Ground-state bootstrap of a loop of three Josephson junctions

Superconducting islands 1 and 2 and the ground, 0, are joined by the junctions 1–0, 1–2 and 2–0. A junction of the default area, 1, has capacitance C and Josephson energy 2, in units of e²/2C. A further capacitance 0.5C joins 1–0. H = 4nᵀc⁻¹n + V, where c is the capacitance matrix in units of C, nⱼ = −i ∂/∂φⱼ counts Cooper pairs, with no cut-off, and
  V = −2 cos φ₁ − 2 cos φ₂ − 2 cos(φ₁ − φ₂).
Bound the ground energy E₀ on both sides.

Bounds, including derived ones, are rounded outwards (lower ones down, upper ones up). Gaps and growth factors come from the printed numbers.

Here c = [2.5, −1; −1, 2], so the charging energy is 2n₁² + 2n₁n₂ + 2.5n₂². The ground state is invariant under (φ₁, φ₂) → (−φ₁, −φ₂). For an angle θ, write i[H, θ] = 2κm with [θ, m] = i, and V′ = i[m, V]. The stationarity of m sin tθ is the recursion 2κt⟨m cos tθ m⟩ = ⟨V′ sin tθ⟩ − ½κt³⟨cos tθ⟩. For instance, at t = 1:
  θ = φ₁: κ = 2, m = n₁ + 0.5n₂, V′ = 2 sin φ₁ + sin φ₂ + sin(φ₁ − φ₂)
    ⟨m cos θ m⟩ = 0.25 − 0.25⟨cos φ₁⟩ + 0.125⟨cos φ₂⟩ − 0.25⟨cos 2φ₁⟩ − 0.125⟨cos(φ₁ + φ₂)⟩ + 0.125⟨cos(φ₁ − φ₂)⟩ − 0.125⟨cos(2φ₁ − φ₂)⟩
  θ = φ₁ − φ₂: κ = 2.5, m = 0.4n₁ − 0.6n₂, V′ = 0.8 sin φ₁ − 1.2 sin φ₂ + 2 sin(φ₁ − φ₂)
    ⟨m cos θ m⟩ = 0.2 + 0.12⟨cos φ₁⟩ + 0.08⟨cos φ₂⟩ − 0.25⟨cos(φ₁ − φ₂)⟩ − 0.08⟨cos(2φ₁ − φ₂)⟩ − 0.12⟨cos(φ₁ − 2φ₂)⟩ − 0.2⟨cos(2φ₁ − 2φ₂)⟩
  θ = φ₂: κ = 2.5, m = 0.4n₁ + n₂, V′ = 0.8 sin φ₁ + 2 sin φ₂ − 1.2 sin(φ₁ − φ₂)
    ⟨m cos θ m⟩ = 0.2 + 0.12⟨cos φ₁⟩ − 0.25⟨cos φ₂⟩ − 0.08⟨cos(φ₁ + φ₂)⟩ + 0.08⟨cos(φ₁ − φ₂)⟩ − 0.2⟨cos 2φ₂⟩ − 0.12⟨cos(φ₁ − 2φ₂)⟩

For a real periodic F, H is the local energy ε = (H exp F)/exp F plus a positive form in the operators ∂ⱼ − ∂ⱼF. Take
  F = 0.56 cos φ₁ + 0.45 cos φ₂ + 0.45 cos(φ₁ − φ₂)
  ∂₁F = −0.56 sin φ₁ − 0.45 sin(φ₁ − φ₂)
  ∂₂F = −0.45 sin φ₂ + 0.45 sin(φ₁ − φ₂)
  ε = −0.81985 − 1.18375 cos φ₁ − 1.127 cos φ₂ + 0.3136 cos 2φ₁ + 0.252 cos(φ₁ + φ₂) − 1.127 cos(φ₁ − φ₂) + 0.253125 cos 2φ₂ + 0.252 cos(2φ₁ − φ₂) + 0.30375 cos(φ₁ − 2φ₂) + 0.253125 cos(2φ₁ − 2φ₂)
A sum of squares proves ε ≥ −3, so E₀ ≥ −3.

At level L, an operator O combines products of up to L of V's exponentials, and of up to L − 1 with one nⱼ. Every state has ⟨O†O⟩ ≥ 0, and the ground state is stationary and has ⟨O†[H, O]⟩ ≥ 0 too. The least and greatest ⟨H⟩ that they allow bound E₀, by exactly checked semidefinite duals. The gap is from the lower bound to the best trial energy, relative to the energy gained from V, −E₀ ≈ 2.60.

L | operators | lower, from ⟨O†O⟩ alone | lower | upper | gap | seconds
1 | 9 | −3.02 | −2.92 | none | 0.12 | 0.07
2 | 33 | −2.644 | −2.6077 | −1.56 | 0.0031 | 0.4
3 | 75 | −2.6077 | −2.599602 | −2.40 | 1.4×10⁻⁵ | 4

Trial states give E₀ ≤ −2.25 (a product state) and E₀ ≤ −2.599565 (all |nⱼ| ≤ 15). With constraints left out at level 2:

restriction | lower | distance from the best trial energy grows by
⟨O†[H, O]⟩ ≥ 0 only at level 1, stationarity kept | −2.643 | ×5.3
no product of two exponentials | −2.664 | ×7.9
no new operator uses φ₁ | −2.637 | ×4.6
no new operator uses φ₁ − φ₂ | −2.632 | ×4.0
no new operator uses φ₂ | −2.632 | ×4.0

The constraints bound other means too. The last two columns are uncertified.

mean of | certified at level 2, with ⟨H⟩ ≤ the trial energy | an optimum of ⟨O†O⟩ ≥ 0 at level 1 | product state
cos φ₁ | [0.693, 0.714] | 0.71 | 0.72
cos(φ₁ − φ₂) | [0.660, 0.683] | 0.68 | 0.49
cos φ₂ | [0.660, 0.683] | 0.68 | 0.68
n₁² | [0.433, 0.471] | 0.34 | 0.37
n₁n₂ | [−0.211, −0.186] | −0.15 | 0 within 10⁻⁴
n₂² | [0.378, 0.416] | 0.30 | 0.31

O = −sin φ₁ − 0.3 sin φ₂ − 0.3 sin(φ₁ − φ₂) has zero mean, ⟨O[H, O]⟩ ≤ 2.015 and ⟨O²⟩ ≥ 0.6, so E₁ − E₀ ≤ 3.359 (diagonalization gives 2.933). With a flux phase of π/2 on junction 1–2 instead, level 2 and a trial state put E₀ in [−2.0913, −2.0864], higher by at least 0.508. With a flux phase of π on junction 1–2 instead, level 2 and a trial state put E₀ in [−1.2058, −1.2045], higher by at least 1.39. Second-order perturbation theory gives −2.600000, which is provably too low. The harmonic approximation min V + ½Σω, with min V ≈ −6 and ω ≈ 3.46, 4, gives −2.27, which is provably too high.